LiH₃⁵⁺ as a square, lowest π state: a lower bound from the local energy, built term by term

An electron moves around these fixed nuclei, with positions (x, y, z) in bohr:
  1: charge 3 at (0.19, 0.19, 0)
  2: charge 1 at (−2.61, 0.19, 0)
  3: charge 1 at (−2.61, −2.61, 0)
  4: charge 1 at (0.19, −2.61, 0)
E is the lowest level that is odd in z. In atomic units, without the constant repulsion between the nuclei, H = −∇²/2 + V, where V is the sum over the nuclei of −(charge)/(distance from the nucleus). The lowest such state is χ = z times a positive function, as it has no nodes beyond those that its symmetry forces. Since ∇²χ = 0, ∇²(χf) = χΔf, where Δf = ∇²f + 2∇χ·∇f/χ.
A variational calculation with many Gaussians gives E ≈ −2.0578 (computed). The task is to prove a lower bound without a basis set.

Terms that are alike share a coefficient, and are written as sums:
  Σ is over all the nuclei
  Σ_A is over nucleus 1
  Σ_B is over nuclei 2 and 4
  Σ_C is over nucleus 3
  Σ_K is over the pairs (1, 2) and (1, 4), 2.8 apart
  Σ_L is over the pairs (2, 3) and (4, 3), 2.8 apart
  Σ_M is over the pair (1, 3), 4.0 apart
  Σ_N is over the pair (2, 4), 4.0 apart
  Σ_U is over the triple (1, 2, 4)
Inside a sum, a, b and d are the electron's distances from the first, second and third nucleus. So |∇a| = 1 and Δa = 4/a, and c = ∇a·∇b is the cosine of the angle between the directions to the two nuclei. Also r² = x² + y² + z².

The local energy of φ = χ exp(−S) is
  W = Hφ/φ = V + ΔS/2 − |∇S|²/2.
For any state ψ of this symmetry, integration by parts gives ⟨ψ|H − W|ψ⟩ = ∫|∇ψ − ψ∇φ/φ|²/2 ≥ 0, so E ≥ inf W (Barta's inequality). Here S must be finite inside the region. It may have cusps, but no kink across a surface, which would add a delta function to W. W is concave in the coefficients of S, so optimizing them is a convex problem with one constraint for each configuration, and only a few constraints are active. Adding a multiple of f to S changes W at the rate Δf/2 − ∇S·∇f. It can raise the best bound by at most its coefficient times the sum of these rates, weighted by the active constraints' Lagrange multipliers. Limits are for ε → 0⁺. Where W diverges, the constraint is that its leading coefficient is not negative, and the rates are those of that coefficient. The rates use the printed coefficients. Multipliers and optimized values are only computed. The multipliers add up to 1, apart from those where W diverges, and negligible ones are left out. “Proved” means that W ≥ the bound was verified for all configurations by interval arithmetic on boxes, with 1/r as a coordinate far away, and with each pole bounded through its coefficient. Proved bounds are rounded down, and the gaps and their percentages come from the bounds and E as printed.

Start with S = α Σ_A(a) + β Σ_B(a) + γ Σ_C(a), a product of orbitals on all the nuclei. W's poles at the nuclei must not be negative, so α ≥ 3/2, β ≥ 1/2 and γ ≥ 1/2. But far away all the ∇a are parallel, so |∇S|² tends to at least 9, and the best bound is only −9/2. S needs each cusp only near its own nucleus.

Each new term comes from a scan of simple ones, with additive constants sized from the variational calculation. Every candidate in turn is added, with all the coefficients roughly optimized, and one is picked by how close its bound comes to the computed E, with a penalty for a long formula. The other candidates shown are sampled afterwards, favouring those that gain, but leaving out any that beat it or nearly tie. Pairs of the candidates shown are tried too, though some may be skipped. A pair is kept only if it looks clearly better than those tried that include the term picked and have no tiny coefficient. The search also tries dropping a term that it added earlier, or changing any additive constant in it. These tries are reported only when they are adopted.

Round 1. About 310 candidates are tried for a term δf, including these:
  f = ln(5 Σ_A(exp(−0.8a)) + Σ_B(exp(−0.8a)) + Σ_C(exp(−0.8a))).
  f = Σ_U(ln(a + b + d)).
  f = Σ_N(ln(5 + (a − b)²)), Δf = Σ_N(8(a − b)/(a(5 + (a − b)²)) − 8(a − b)/(b(5 + (a − b)²)) + 4(1 − c)/(5 + (a − b)²) + 8(a − b)²(c − 1)/(5 + (a − b)²)²).
  f = ln(0.03 Σ_A(exp(−0.8a)) + Σ_B(exp(−0.8a)) + Σ_C(exp(−0.8a))).
With all the coefficients optimized again:
  f | best δ | bound
  ln(5 Σ_A(exp(−0.8a)) + Σ_B(exp(−0.8a)) + Σ_C(exp(−0.8a))) | −1.2 | −2.10
  Σ_U(ln(a + b + d)) | 0.75 | −3.95
  Σ_N(ln(5 + (a − b)²)) | −1.6 | −2.88
  ln(0.03 Σ_A(exp(−0.8a)) + Σ_B(exp(−0.8a)) + Σ_C(exp(−0.8a))) | −1.8 | −2.26
Keep ln(5 Σ_A(exp(−0.8a)) + Σ_B(exp(−0.8a)) + Σ_C(exp(−0.8a))), so that S = α Σ_A(a) + β Σ_B(a) + γ Σ_C(a) + δ ln(5 Σ_A(exp(−0.8a)) + Σ_B(exp(−0.8a)) + Σ_C(exp(−0.8a))).
With δ = −1.2, γ = 0.1, β = 0.033 and α = 0.64, E ≥ −2.102 is proved, which leaves a gap of 0.044 to the computed E.
At the optimum, the active constraints are:
  (1) (−0.9, −0.5, 1.3), 1.8 from nucleus 1: multiplier 0.54
  (2) (0.8, 0.8, 0), 0.86 from nucleus 1: multiplier 0.28
  (3) (−0.92, 1.16, 0.03), 1.5 from nucleus 1: multiplier 0.18

Round 2. About 310 candidates are tried for a term ηf, including these:
  f = Σ_L((a − b)²/(a + b)²), Δf = Σ_L(8(a − b)/(a(a + b)²) − 8(a − b)/(b(a + b)²) + 4(1 − c)/(a + b)² − 8(a − b)²/(a(a + b)³) − 8(a − b)²/(b(a + b)³) + 12(1 + c)(a − b)²/(a + b)⁴).
  f = Σ_M((a − b)²/(a + b)²), Δf = Σ_M(8(a − b)/(a(a + b)²) − 8(a − b)/(b(a + b)²) + 4(1 − c)/(a + b)² − 8(a − b)²/(a(a + b)³) − 8(a − b)²/(b(a + b)³) + 12(1 + c)(a − b)²/(a + b)⁴).
  f = Σ_B(1/(2 + a²)), Δf = Σ_B(8a²/(2 + a²)³ − 10/(2 + a²)²).
  f = Σ_K((a − b)²/(a + b)²), Δf = Σ_K(8(a − b)/(a(a + b)²) − 8(a − b)/(b(a + b)²) + 4(1 − c)/(a + b)² − 8(a − b)²/(a(a + b)³) − 8(a − b)²/(b(a + b)³) + 12(1 + c)(a − b)²/(a + b)⁴).
  f = Σ_U(1/(a + b + d)).
  f = 1/(2 + r²), Δf = 8r²/(2 + r²)³ − 10/(2 + r²)².
One more from the sample is left out, because its weighted sum of rates is unreliable.
With all the coefficients optimized again:
  f | rates at (1), (2), (3) | weighted sum | best η | bound
  Σ_L((a − b)²/(a + b)²) | 0.084, 0.0097, −0.16 | 0.019 | 0.095 | −2.098
  Σ_M((a − b)²/(a + b)²) | 0.22, −0.16, 0.11 | 0.094 | 0.075 | −2.095
  Σ_B(1/(2 + a²)) | −0.0046, 0.085, −0.065 | 0.0096 | 0.20 | −2.098
  Σ_K((a − b)²/(a + b)²) | 0.28, −0.24, 0.37 | 0.15 | 0.024 | −2.097
  Σ_U(1/(a + b + d)) | −0.0013, 0.034, 0.0072 | 0.010 | 0.79 | −2.093
  1/(2 + r²) | 0.085, 0.048, 0.089 | 0.075 | 0.31 | −2.080
Keep 1/(2 + r²), so that S = α Σ_A(a) + β Σ_B(a) + γ Σ_C(a) + δ ln(5 Σ_A(exp(−0.8a)) + Σ_B(exp(−0.8a)) + Σ_C(exp(−0.8a))) + η/(2 + r²).
With η = 0.3, δ = −1.2, γ = 0.114, β = 0.032 and α = 0.68, E ≥ −2.081 is proved, which leaves a gap of 0.023.
At the optimum, the active constraints are:
  (1) (−1, −0.6, 1.8), 2.3 from nucleus 1: multiplier 0.42
  (2) (−1.03, 1.34, 0.01), 1.7 from nucleus 1: multiplier 0.27
  (3) (0.71, 0.71, 0), 0.74 from nucleus 1: multiplier 0.2
  (4) (−0.4, −0.4, 0), 0.83 from nucleus 1: multiplier 0.11

Round 3. About 300 candidates are tried for a term ζf, including these:
  f = ln(Σ_A(exp(−0.8a)) + 5 Σ_B(exp(−0.8a)) + Σ_C(exp(−0.8a))).
  f = Σ_K((a − b)²), Δf = Σ_K(20 − 8a/b − 8b/a − 4c).
  f = Σ_K(ln(5 + (a − b)²)), Δf = Σ_K(8(a − b)/(a(5 + (a − b)²)) − 8(a − b)/(b(5 + (a − b)²)) + 4(1 − c)/(5 + (a − b)²) + 8(a − b)²(c − 1)/(5 + (a − b)²)²).
  f = Σ_K(ln(2 + (a − b)²)), Δf = Σ_K(8(a − b)/(a(2 + (a − b)²)) − 8(a − b)/(b(2 + (a − b)²)) + 4(1 − c)/(2 + (a − b)²) + 8(a − b)²(c − 1)/(2 + (a − b)²)²).
  f = ln(Σ_A(exp(−3a)) + Σ_B(exp(−3a)) + 10 Σ_C(exp(−3a))).
  f = ln(Σ_A(exp(−2a)) + 0.2 Σ_B(exp(−2a)) + Σ_C(exp(−2a))).
With all the coefficients optimized again:
  f | rates at (1), (2), (3), (4) | weighted sum | best ζ | bound
  ln(Σ_A(exp(−0.8a)) + 5 Σ_B(exp(−0.8a)) + Σ_C(exp(−0.8a))) | 0.20, −0.28, 0.080, −0.83 | −0.067 | −0.087 | −2.0750
  Σ_K((a − b)²) | 3.3, 0.096, −18, 7.8 | −1.3 | −0.0076 | −2.0717
  Σ_K(ln(5 + (a − b)²)) | 0.59, 0.30, −1.6, 0.60 | 0.075 | 0.058 | −2.0776
  Σ_K(ln(2 + (a − b)²)) | 1.3, 0.98, −2.2, 0.40 | 0.41 | 0.018 | −2.0758
  ln(Σ_A(exp(−3a)) + Σ_B(exp(−3a)) + 10 Σ_C(exp(−3a))) | 2.7, 2.0, −3.0, −3.1 | 0.73 | 0.0069 | −2.0765
  ln(Σ_A(exp(−2a)) + 0.2 Σ_B(exp(−2a)) + Σ_C(exp(−2a))) | 1.43, 0.785, −1.97, −2.18 | 0.18 | 0.037 | −2.0740
Keep Σ_K((a − b)²), so that S = α Σ_A(a) + β Σ_B(a) + γ Σ_C(a) + δ ln(5 Σ_A(exp(−0.8a)) + Σ_B(exp(−0.8a)) + Σ_C(exp(−0.8a))) + η/(2 + r²) + ζ Σ_K((a − b)²).
With ζ = −0.008, η = 0.28, δ = −0.86, γ = 0.126, β = 0.07 and α = 0.865, E ≥ −2.0723 is proved, which leaves a gap of 0.015.
At the optimum, the active constraints are:
  (1) (−0.42, −0.81, 1.86), 2.2 from nucleus 1: multiplier 0.42
  (2) (1.18, −0.15, 0.03), 1.0 from nucleus 1: multiplier 0.4
  (3) (−0.2, −0.2, 0.6), 0.81 from nucleus 1: multiplier 0.15
  (4) (0.1, −3.5, 0), 0.89 from nucleus 4: multiplier 0.03

Round 4. About 300 candidates are tried for a term κf, including these:
  f = Σ_M(1/(5 + ab)), Δf = Σ_M(−4a/(b(5 + ab)²) − 4b/(a(5 + ab)²) − 2c/(5 + ab)² + 2a²/(5 + ab)³ + 2b²/(5 + ab)³ + 4abc/(5 + ab)³).
  f = xy/(5 + r²)², Δf = 24r²xy/(5 + r²)⁴ − 36xy/(5 + r²)³.
  f = ln(Σ(1/(0.5 + a))), for which, with m for the sum, ∇m = Σ((−1/(0.5 + a)²)∇a), Δm = Σ(2/(0.5 + a)³ − 4/(a(0.5 + a)²)) and Δf = Δm/m − |∇m|²/m².
  f = Σ_K(1/(a² + b²)), Δf = Σ_K(−20/(a² + b²)² + 8a²/(a² + b²)³ + 8b²/(a² + b²)³ + 16abc/(a² + b²)³).
  f = ln(Σ(1/(3 + a))), for which, with m for the sum, ∇m = Σ((−1/(3 + a)²)∇a), Δm = Σ(2/(3 + a)³ − 4/(a(3 + a)²)) and Δf = Δm/m − |∇m|²/m².
  f = Σ_L(a/(5 + b)), Δf = Σ_L(4/(a(5 + b)) − 4a/(b(5 + b)²) − 2c/(5 + b)² + 2a/(5 + b)³).
One more from the sample is left out, because its weighted sum of rates is unreliable.
With all the coefficients optimized again:
  f | rates at (1), (2), (3), (4) | weighted sum | best κ | bound
  Σ_M(1/(5 + ab)) | 0.018, 0.018, −0.048, 0.019 | 0.0081 | 0.71 | −2.0681
  xy/(5 + r²)² | −0.0045, 0.021, −0.011, 0.0016 | 0.0049 | no gain (meaning under about 1% of what is left to gain)
  ln(Σ(1/(0.5 + a))) | 0.14, 0.11, −0.28, 0.044 | 0.062 | 0.018 | −2.0707
  Σ_K(1/(a² + b²)) | 0.078, 0.033, −0.21, 0.071 | 0.017 | 0.029 | −2.0715
  ln(Σ(1/(3 + a))) | 0.052, 0.032, −0.17, 0.027 | 0.010 | 1.1 | −2.0662
  Σ_L(a/(5 + b)) | −0.045, −0.025, 0.14, −0.056 | −0.0096 | −0.18 | −2.0711
Keep ln(Σ(1/(3 + a))), so that S = α Σ_A(a) + β Σ_B(a) + γ Σ_C(a) + δ ln(5 Σ_A(exp(−0.8a)) + Σ_B(exp(−0.8a)) + Σ_C(exp(−0.8a))) + η/(2 + r²) + ζ Σ_K((a − b)²) + κ ln(Σ(1/(3 + a))).
With κ = 1.1, ζ = −0.0136, η = 0.17, δ = −0.91, γ = 0.14, β = 0.141 and α = 0.8464, E ≥ −2.0665 is proved, which leaves a gap of 0.0087.
At the optimum, the active constraints are:
  (1) (−0.4, −0.4, 2), 2.2 from nucleus 1: multiplier 0.56
  (2) (0.82, −0.65, 0), 1.1 from nucleus 1: multiplier 0.24
  (3) (0.7, 0.7, 0), 0.72 from nucleus 1: multiplier 0.12
  (4) (−0.3, −0.3, 0.4), 0.80 from nucleus 1: multiplier 0.08
  (5) (ε − 2.61, 0.19, 0), on nucleus 2: εW → 2β − 0.952δ − 11.2ζ − 0.27κ − 1 (to three digits), multiplier 0.013
  (6) (ε − 2.61, −2.61, 0), on nucleus 3: εW → 2γ − 1.12δ − 0.27κ − 1 (to three digits), multiplier 0.012

Round 5. About 290 candidates are tried for a term νf, including these:
  f = ln(30 Σ_A(exp(−1.2a)) + Σ_B(exp(−1.2a)) + Σ_C(exp(−1.2a))).
  f = ln(1.5 Σ_A(exp(−0.8a)) + Σ_B(exp(−0.8a)) + Σ_C(exp(−0.8a))).
  f = Σ_M(ln(5 + ab)), Δf = Σ_M(4a/(b(5 + ab)) + 4b/(a(5 + ab)) + 2c/(5 + ab) − a²/(5 + ab)² − b²/(5 + ab)² − 2abc/(5 + ab)²).
  f = ln(0.5 Σ_A(exp(−3a)) + Σ_B(exp(−3a)) + Σ_C(exp(−3a))).
  f = Σ_N(ln(0.5 + (a − b)²)), Δf = Σ_N(8(a − b)/(a(0.5 + (a − b)²)) − 8(a − b)/(b(0.5 + (a − b)²)) + 4(1 − c)/(0.5 + (a − b)²) + 8(a − b)²(c − 1)/(0.5 + (a − b)²)²).
  f = Σ_A(1/(0.5 + a²)), Δf = Σ_A(8a²/(0.5 + a²)³ − 10/(0.5 + a²)²).
The rates are left out, because not all their weighted sums are reliable.
With all the coefficients optimized again:
  f | best ν | bound
  ln(30 Σ_A(exp(−1.2a)) + Σ_B(exp(−1.2a)) + Σ_C(exp(−1.2a))) | −0.19 | −2.0635
  ln(1.5 Σ_A(exp(−0.8a)) + Σ_B(exp(−0.8a)) + Σ_C(exp(−0.8a))) | 0.061 | −2.0660
  Σ_M(ln(5 + ab)) | 0.039 | −2.0660
  ln(0.5 Σ_A(exp(−3a)) + Σ_B(exp(−3a)) + Σ_C(exp(−3a))) | 0.0030 | −2.0651
  Σ_N(ln(0.5 + (a − b)²)) | 0.00014 | −2.0661
  Σ_A(1/(0.5 + a²)) | 0.0020 | −2.0661
Keep ln(30 Σ_A(exp(−1.2a)) + Σ_B(exp(−1.2a)) + Σ_C(exp(−1.2a))), so that S = α Σ_A(a) + β Σ_B(a) + γ Σ_C(a) + δ ln(5 Σ_A(exp(−0.8a)) + Σ_B(exp(−0.8a)) + Σ_C(exp(−0.8a))) + η/(2 + r²) + ζ Σ_K((a − b)²) + κ ln(Σ(1/(3 + a))) + ν ln(30 Σ_A(exp(−1.2a)) + Σ_B(exp(−1.2a)) + Σ_C(exp(−1.2a))).
With ν = −0.19, κ = 1.3, ζ = −0.018, η = 0.15, δ = −0.64, γ = 0.147, β = 0.1728 and α = 0.7966, E ≥ −2.0637 is proved, which leaves a gap of 0.0059.
At the optimum, the active constraints are:
  (1) (0.22, 0.22, 0.82), 0.82 from nucleus 1: multiplier 0.365
  (2) (−0.8, −0.8, 1.9), 2.4 from nucleus 1: multiplier 0.33
  (3) (0.3, 0.3, 2), 2.0 from nucleus 1: multiplier 0.15
  (4) (0.7, −1.3, 0), 1.4 from nucleus 4: multiplier 0.15
  (5) (0.8/ε, 0.6/ε, 0), far away: multiplier 0.005
  (6) (ε − 2.61, −2.61, 0), on nucleus 3: εW → 2γ − 1.12δ − 0.27κ − 1.81ν − 1 (to three digits), multiplier 0.0044

Round 6. About 290 candidates are tried for a term τf, including these:
  f = Σ_A(ln(0.5 + a)), Δf = Σ_A(4/(a(0.5 + a)) − 1/(0.5 + a)²).
  f = Σ_L((a − b)²/(a + b)²).
  f = Σ_L(ab/(a + b)), Δf = Σ_L(4a/(b(a + b)) + 4b/(a(a + b)) + 2c/(a + b) − 2a(3 + c)/(a + b)² − 2b(3 + c)/(a + b)² + 4ab(1 + c)/(a + b)³).
One more from the sample is left out, because its weighted sum of rates is unreliable.
With all the coefficients optimized again:
  f | rates at (1), (2), (3), (4), (5), (6) | weighted sum | best τ | bound
  Σ_A(ln(0.5 + a)) | 0.37, −0.28, −0.35, −0.11, 0, 0 | −0.026 | −0.024 | −2.0631
  Σ_L((a − b)²/(a + b)²) | 0.020, 0.066, 0.026, −0.41, 0, −5.7 | −0.054 | −0.056 | −2.0622
  Σ_L(ab/(a + b)) | −0.035, 0.012, −0.62, 1.0, −2.0, 4.0 | 0.056 | 0.056 | −2.0624
Keep Σ_L((a − b)²/(a + b)²), so that S = α Σ_A(a) + β Σ_B(a) + γ Σ_C(a) + δ ln(5 Σ_A(exp(−0.8a)) + Σ_B(exp(−0.8a)) + Σ_C(exp(−0.8a))) + η/(2 + r²) + ζ Σ_K((a − b)²) + κ ln(Σ(1/(3 + a))) + ν ln(30 Σ_A(exp(−1.2a)) + Σ_B(exp(−1.2a)) + Σ_C(exp(−1.2a))) + τ Σ_L((a − b)²/(a + b)²).
With τ = −0.06, ν = −0.1, κ = 1.33, ζ = −0.0175, η = 0.15, δ = −0.66, γ = 0.165, β = 0.1583 and α = 0.9003, E ≥ −2.0624 is proved, which leaves a gap of 0.0046.

In all, S = 0.9003 Σ_A(a) + 0.1583 Σ_B(a) + 0.165 Σ_C(a) − 0.66 ln(5 Σ_A(exp(−0.8a)) + Σ_B(exp(−0.8a)) + Σ_C(exp(−0.8a))) + 0.15/(2 + r²) − 0.0175 Σ_K((a − b)²) + 1.33 ln(Σ(1/(3 + a))) − 0.1 ln(30 Σ_A(exp(−1.2a)) + Σ_B(exp(−1.2a)) + Σ_C(exp(−1.2a))) − 0.06 Σ_L((a − b)²/(a + b)²)
gives E ≥ −2.0624. The gap is 0.22% of the binding energy, −E.